Local energies of the spin-½ XYZ chain with a field along x

Each site n ∈ ℤ has a spin Sₙ of length ½ (ħ = 1), and

H = Σₙ [−SˣₙSˣₙ₊₁ − 0.5 (SʸₙSʸₙ₊₁ + Sˣₙ) − 2 SᶻₙSᶻₙ₊₁].

Bound the ground-state energy per site, e, by Barta's inequality with Jastrow functions.

Bounds are rounded outwards (lower ones down, upper ones and ⟨H⟩ up), but a fraction's decimal after ≈ is rounded to the nearest. Gaps come from the printed bounds.

No off-diagonal element in the z basis is positive. The ground state is then nonnegative, so for any ψ > 0, e is an average of the local energy Hψ/ψ per site over configurations, and at least its minimum.

For ψ = 1 the local energy is −0.875 on the repeated pattern ↑, −0.125 on ↑↓, −0.375 on ↑↑↓ and −0.5 on ↑↑↑↓, and a search of all patterns finds nothing lower than −0.875.

For ψ = Πₙ u^(2 SᶻₙSᶻₙ₊₁), lowering Sᶻₙ and lowering Sᶻₙ₊₁ multiplies ψ by u^(−2Sᶻₙ₋₁ − 2Sᶻₙ₊₂); lowering Sᶻₙ and raising Sᶻₙ₊₁, by u^(−2Sᶻₙ₋₁ + 2Sᶻₙ₊₂); lowering Sᶻₙ, by u^(−2Sᶻₙ₋₁ − 2Sᶻₙ₊₁) (with the values before the move).

pattern | local energy | at u = 11/8
↑ | −0.5 − 0.375u⁻² | −0.6983
↑↓ | 0.5 − 0.625u² | −0.6816
↑↑↓ | −0.25 − 0.125u² | −0.4863
↑↑↑↓ | −0.375 − 0.0625(u⁻² + u²) | −0.5262

Each piece of the local energy depends on at most four consecutive spins, so a configuration is a path through overlapping words, and the lowest is a cycle. The table shows a few, including the lowest from a search of them all, the pattern ↑, so e ≥ −169/242 ≈ −0.6983.

For ψ = Πₙ u^(2 SᶻₙSᶻₙ₊₁) v^(2 SᶻₙSᶻₙ₊₂), lowering Sᶻₙ and lowering Sᶻₙ₊₁ multiplies ψ by u^(−2Sᶻₙ₋₁ − 2Sᶻₙ₊₂) v^(−2Sᶻₙ₋₂ − 2Sᶻₙ₋₁ − 2Sᶻₙ₊₂ − 2Sᶻₙ₊₃); lowering Sᶻₙ and raising Sᶻₙ₊₁, by u^(−2Sᶻₙ₋₁ + 2Sᶻₙ₊₂) v^(−2Sᶻₙ₋₂ + 2Sᶻₙ₋₁ − 2Sᶻₙ₊₂ + 2Sᶻₙ₊₃); lowering Sᶻₙ, by u^(−2Sᶻₙ₋₁ − 2Sᶻₙ₊₁) v^(−2Sᶻₙ₋₂ − 2Sᶻₙ₊₂).

pattern | local energy | at u = 3/2, v = 11/10
↑ | −0.5 − 0.125u⁻²v⁻⁴ − 0.25u⁻²v⁻² | −0.6298
↑↓ | 0.5 − 0.375u²v⁻⁴ − 0.25u²v⁻² | −0.5412
↑↑↓ | −0.25v² − (1/24)u² − (1/12)u²v² | −0.6231
↑↑↑↓ | −0.25 − 0.0625(u⁻²v² + u²v²) − 0.125v⁻² | −0.5571
↑↑↓↓ | −0.1875u⁻²v⁴ − 0.25v² − 0.0625u²v⁴ | −0.6304
↑↑↓↑↓↓↑↓ | −0.0625 − 0.25u² | −0.6250

With words of six spins, the search finds no cycle below the pattern ↑↑↓↓, so e ≥ −0.6304.

A matrix-product state of bond dimension 32 gives e ≤ −0.5892. Each row below optimizes one factor for every product of z components of its type and of even degree. The factors printed above were simplified, so a row of the same type can do better. A gap is the distance to −0.5892 as a fraction of |e| ≈ 0.5892.

products | factors | e ≥ | gap | some lowest patterns | ⟨H⟩ in ψ | time
pairs, distance ≤ 1 | 1 | −0.696 | 18% | ↑, ↑↓ | −0.572 | 0.02 s
pairs, distance ≤ 2 | 2 | −0.630 | 6.9% | ↑, ↑↑↓↓, ↑↑↓↑↓↓↑↓ | −0.5853 | 0.01 s
pairs, distance ≤ 3 | 3 | −0.624 | 5.9% | ↑, ↑↓, ↑↑↓↓ | −0.5864 | 0.01 s
pairs, distance ≤ 4 | 4 | −0.611 | 3.7% | ↑, ↑↑↓↓, ↑↑↓↑↓ | −0.5879 | 0.04 s
pairs, distance ≤ 5 | 5 | −0.609 | 3.4% | ↑, ↑↓, ↑↑↑↑↓↓ | −0.5881 | 0.07 s
pairs, distance ≤ 6 | 6 | −0.607 | 3.0% | ↑, ↑↑↓↑↓↑↓, ↑↑↓↓↓↓↓ | not computed | 0.2 s
degree ≤ 4, distance ≤ 5 | 15 | −0.5975 | 1.4% | ↑, ↑↑↓, ↑↑↑↑↓ | −0.58859 | 0.2 s
degree ≤ 4, distance ≤ 6 | 26 | −0.5953 | 1.0% | ↑, ↑↑↓, ↑↑↓↓ | not computed | 1 s

So local energies and that state give −0.5953 ≤ e ≤ −0.5892. The lower bound comes from the optimized factors of the row “degree ≤ 4, distance ≤ 6”, by a separate certificate that is not printed. For comparison, locally translation-invariant density matrices on six spins give e ≥ −0.5970 (0.1 s), a gap of 0.0078, which is 1.3 times wider than the 0.0061 of local energies.